Grand potential of free fermions on the stacked triangular lattice with two types of bond at T = 1/2

The infinite stacked triangular lattice has a site at each integer (r₁,r₂,r₃). Sites that differ by (1,0,0), (0,1,0) or (1,−1,0) share a bond of type 1, and those that differ by (0,0,1) share a bond of type 2. Spinless fermions hop with the one-particle matrix h, whose elements are −2 on type 1 and −1 on type 2, at zero chemical potential. With Boltzmann's constant 1, bound W = −T ln 2 − Ω, where Ω is the grand potential per site.

Bounds are rounded outwards (lower ones down, upper ones up), and the gaps between them come from the printed numbers.

Over h's eigenvalues ε, Ω = ⟨ε⟩/2 − T⟨ln 2cosh(ε/2T)⟩. So W is the mean of g(x) = (1/2) ln cosh(√x) over the spectrum of x = h². As a sum of T ln(1 + x/ν²) over Matsubara frequencies ν, g has derivatives of alternating sign. The largest absolute row sum of h is 14, so x ≤ 196.

Summing the squares in a row of hᵏ gives the diagonal of h²ᵏ.
h²: 6×2² + 2×1² = 26; h⁴: 26² + 12×8² + 18×4² + 2×1² = 1734; h⁶: 6×132² + 96² + 2×75² + 12×48² + 36×24² + 12×12² + 6×8² + 12×6² + 2×1² = 175940.

For k = 0, 1, …, the moments mₖ = ⟨xᵏ⟩ begin 1, 26, 1734, 175940, 21961030, 3059928396, 455348058396, 70797765931464. The means of (196 − x)xᵏ begin 170, 3362, 163924, 12523210, 1244433484, 144397907220.

A Gauss, Radau or Lobatto rule replaces the spectrum by a few weighted nodes with the same moments up to order K, fixing none, one or both ends of x's range as nodes. The others are the roots of a polynomial that is orthogonal under the weight which vanishes at those ends. The rule integrates a Hermite interpolant of g, whose remainder has one sign, so rules with a node at 0 give lower bounds and the others upper bounds.
K = 1: Lobatto gives (85/98) g(0) + (13/98) g(196), so W ≥ 0.882.
   Gauss gives g(26), so W ≤ 2.203.
K = 2: Radau gives (529/867) g(0) + (338/867) g(867/13), so W ≥ 1.456.
   Radau gives 0.9647 g(1681/85) + 0.03532 g(196) ≈ 1.811 + 0.235, so W ≤ 2.046.
K = 3: Lobatto gives 0.5155 g(0) + 0.4683 g(48.76) + 0.01616 g(196) ≈ 0 + 1.4727 + 0.1075, so W ≥ 1.580.
   Gauss, from the roots of 529x² − 65428x + 783842, gives 0.8703 g(13.44) + 0.129742 g(110.242) ≈ 1.2939 + 0.6362, so W ≤ 1.931.
K = 4: Radau, from the roots of x² − 169.62x + 4545.3, gives 0.4112 g(0) + 0.52694 g(33.36) + 0.061813 g(136.3) ≈ 0 + 1.339 + 0.339, so W ≥ 1.678.
   Radau, from the roots of x² − 95.26x + 919.6, gives 0.80746 g(10.90) + 0.18398 g(84.36) + 0.0085607 g(196) ≈ 1.054 + 0.781 + 0.057, so W ≤ 1.892.

Gaps are relative to the last row's midpoint, W ≈ 1.80, and some odd K are skipped.
K | W ≥ | W ≤ | gap/W
5 | 1.713 | 1.857 | 8.0%
6 | 1.742 | 1.841 | 5.5%
7 | 1.757 | 1.827 | 3.9%
8 | 1.770 | 1.819 | 2.7%
10 | 1.782 | 1.809 | 1.5%
12 | 1.788 | 1.803 | 0.83%
14 | 1.7919 | 1.7999 | 0.44%
These rules and 14 exact moments took 0.1 s. The high-temperature series begins 13/2 − 289/4 + 17594/9 − 5333393/72 ≈ −72186, with growing terms. Over a range of T, K = 8 gives:
T | W ≥ | W ≤
2 | 1.13046 | 1.13073
1 | 1.5196 | 1.5294
1/2 | 1.770 | 1.819
1/4 | 1.900 | 1.989
1/8 | 1.965 | 2.076

The derivatives of ½√x tanh(√x/2T) and of √x alternate too. At K = 14, the first gives the energy −2.109 ≤ ⟨H − μN⟩ ≤ −2.079 per site, hence for the entropy s = (⟨H − μN⟩ − Ω)/T, 0.058 ≤ s ≤ 0.135. The second gives −2.137 ≤ Ω ≤ −2.084 at T = 0.